Bounds on ground-state correlations in the Hubbard model with exchange on the chain at n = 5/8

Spin-½ electrons move on an infinite one-dimensional lattice. The bonds are j–(j+1). Each site has two bonds.

  H = Σ_bonds [−t T_ij + J S_i·S_j] + Σ_sites U d_i,

with T_ij = Σ_σ (c†_iσ c_jσ + h.c.), n_i = n_i↑ + n_i↓, d_i = n_i↑ n_i↓ and S_i the spin at i. Here t = 1, J = 2 and U = 12. There are n = 5/8 electrons per site, and e is the ground-state energy per site. What can be proved about ⟨d_0⟩ and ⟨T_01⟩ and about other local means, in any ground state averaged over the translations and point symmetries of H?

Bounds and proved ranges are rounded outwards (lower ends down, upper ends up), and a tiny safety margin can shift even round values. Percentages and ratios come from the printed numbers.

Averaging also over spin rotations changes none of the means bounded here. The state's expectation values (moments) have the given density, and obey four more kinds of constraint. Minimizing and maximizing a mean over all symmetric moments that do so is a semidefinite program, whose dual certifies the range.

Positivity: ⟨O†O⟩ ≥ 0 for every O on one bond, and for all linear combinations of the following. Operators are taken from windows: those of radius 0 to 7, counted in bonds, around the site 0 hold 1, 3, 5, 7, 9, 11, 13 and 15 sites. The largest supplies c_i; b_i. That of radius 4 supplies S_i; {n_i, n_i²}; c_i c_i; c†_i c_j; c_i c_j; ñ_i c_j; S_i c_j; c†_i c_j c_j; S_i S_j; S_i c_l; ñ_i c_l. Here a pair i, j is a bond; l is two bonds from i; ñ_i = n_i − 1; b_iσ = (2n_i,−σ − 1)c_iσ. Adjoints and all spin components are included. Positivity is also imposed for all O on the sites 0 1 2. These involve 759 moments and give e ≥ −1.0456.

Energy: a ground state lies below every trial state. Uncorrelated sites, filled at random so as to minimize just the on-site terms, have energy 0. A Hartree–Fock state in a tripled cell (local spins up to 0.41, a net spin of 0.02 per site, densities that differ by up to 0.31 on equivalent sites) gives e ≤ −0.6139. Matrix-product states of bond dimension 16, 40 and 100 give e ≤ −1.0048, −1.0094 and −1.0103. So the moments' energy is held below −1.0103.

Stationarity: ⟨[H, O]⟩ = 0 for every number-conserving O. A search among O of low degree gave eight independent equations with no new moments, raising the bound to −1.0453.

Stability: the state is a ground state of H − μN for some chemical potential μ, so ⟨O†[H − μN, O]⟩ ≥ 0. This is imposed for linear combinations of one-site operators from the window of radius 4. Since μ is unknown, they have to conserve N. For Hermitian O it is the sum rule ⟨[O, [H, O]]⟩ ≥ 0, and with X_ij = Σ_σ (c†_iσ c_jσ + h.c.) n_i,−σ:
  O = n_0 gives 2⟨T_01⟩ ≥ 0;
  O = d_0 gives 2⟨X_01⟩ ≥ 0;
  O = Sᶻ_0 gives 0.5⟨T_01⟩ − (8/3)⟨S_0·S_1⟩ ≥ 0.

The table has the proved ranges as constraints are added, and then as some are weakened again.
constraints | ⟨d_0⟩ | ⟨T_01⟩ | seconds
single bonds and energy | 0.0000 to 0.0614 | 0.077 to 1.212 | <0.1
positivity and energy | 0.0010 to 0.0161 | 0.632 to 0.865 | 5
+ stationarity | 0.0053 to 0.0102 | 0.691 to 0.796 | 5
+ stability | 0.0053 to 0.0102 | 0.691 to 0.796 | 5
all four, with the mean-field ceiling −0.6139 | 0.0004 to 0.0388 | 0.126 to 0.817 | 5
no energy ceiling | 0.0000 to 0.3126 | −0.001 to 0.817 | 4
no energy ceiling and no stability | 0.0000 to 0.3126 | −0.755 to 0.817 | 5
For ⟨d_0⟩, stationarity narrows the range by 68%. With no ceiling it is 64 times as wide. For ⟨T_01⟩, stationarity narrows the range by 55%. With no ceiling it is 7.8 times as wide, and there stability cuts 48% of the range.

With all constraints, and P_ij = c†_i↑ c†_i↓ c_j↓ c_j↑ + h.c., the proved ranges are these, beside uncertified values.
mean | bonds apart | proved range | best trial state | mean field
⟨d_0⟩ | 0 | 0.0053 to 0.0102 | 0.0070 | 0.0117
⟨T_01⟩ | 1 | 0.691 to 0.796 | 0.742 | 0.601
⟨T_02⟩ | 2 | 0.303 to 0.547 | 0.445 | 0.161
⟨T_03⟩ | 3 | −0.137 to 0.231 | 0.072 | 0.081
⟨T_04⟩ | 4 | −0.328 to 0.125 | −0.153 | −0.001
⟨S_0·S_1⟩ | 1 | −0.208 to −0.144 | −0.176 | −0.077
⟨S_0·S_2⟩ | 2 | −0.119 to 0.009 | −0.039 | −0.048
⟨S_0·S_3⟩ | 3 | −0.117 to 0.132 | 0.016 | 0.090
⟨S_0·S_4⟩ | 4 | −0.154 to 0.160 | −0.009 | −0.045
⟨n_0 n_1⟩ | 1 | 0.270 to 0.376 | 0.323 | 0.283
⟨n_0 n_2⟩ | 2 | 0.280 to 0.426 | 0.356 | 0.376
⟨n_0 n_3⟩ | 3 | 0.264 to 0.520 | 0.390 | 0.408
⟨n_0 n_4⟩ | 4 | 0.236 to 0.544 | 0.386 | 0.380
⟨P_01⟩ | 1 | 0.003 to 0.016 | 0.010 | 0.015
⟨P_02⟩ | 2 | −0.008 to 0.015 | 0.003 | 0.004
⟨P_03⟩ | 3 | −0.017 to 0.018 | −0.00003 | 0.0003

The sign of the spin correlation is antiferromagnetic for ⟨S_0·S_1⟩, and left open for ⟨S_0·S_2⟩, ⟨S_0·S_3⟩ and ⟨S_0·S_4⟩. The ranges exclude the mean-field value of ⟨d_0⟩, ⟨T_01⟩, ⟨T_02⟩ and ⟨S_0·S_1⟩. The energy itself is known to 3.5% of the 1.0103 gained over the uncorrelated sites: −1.0453 ≤ e ≤ −1.0103.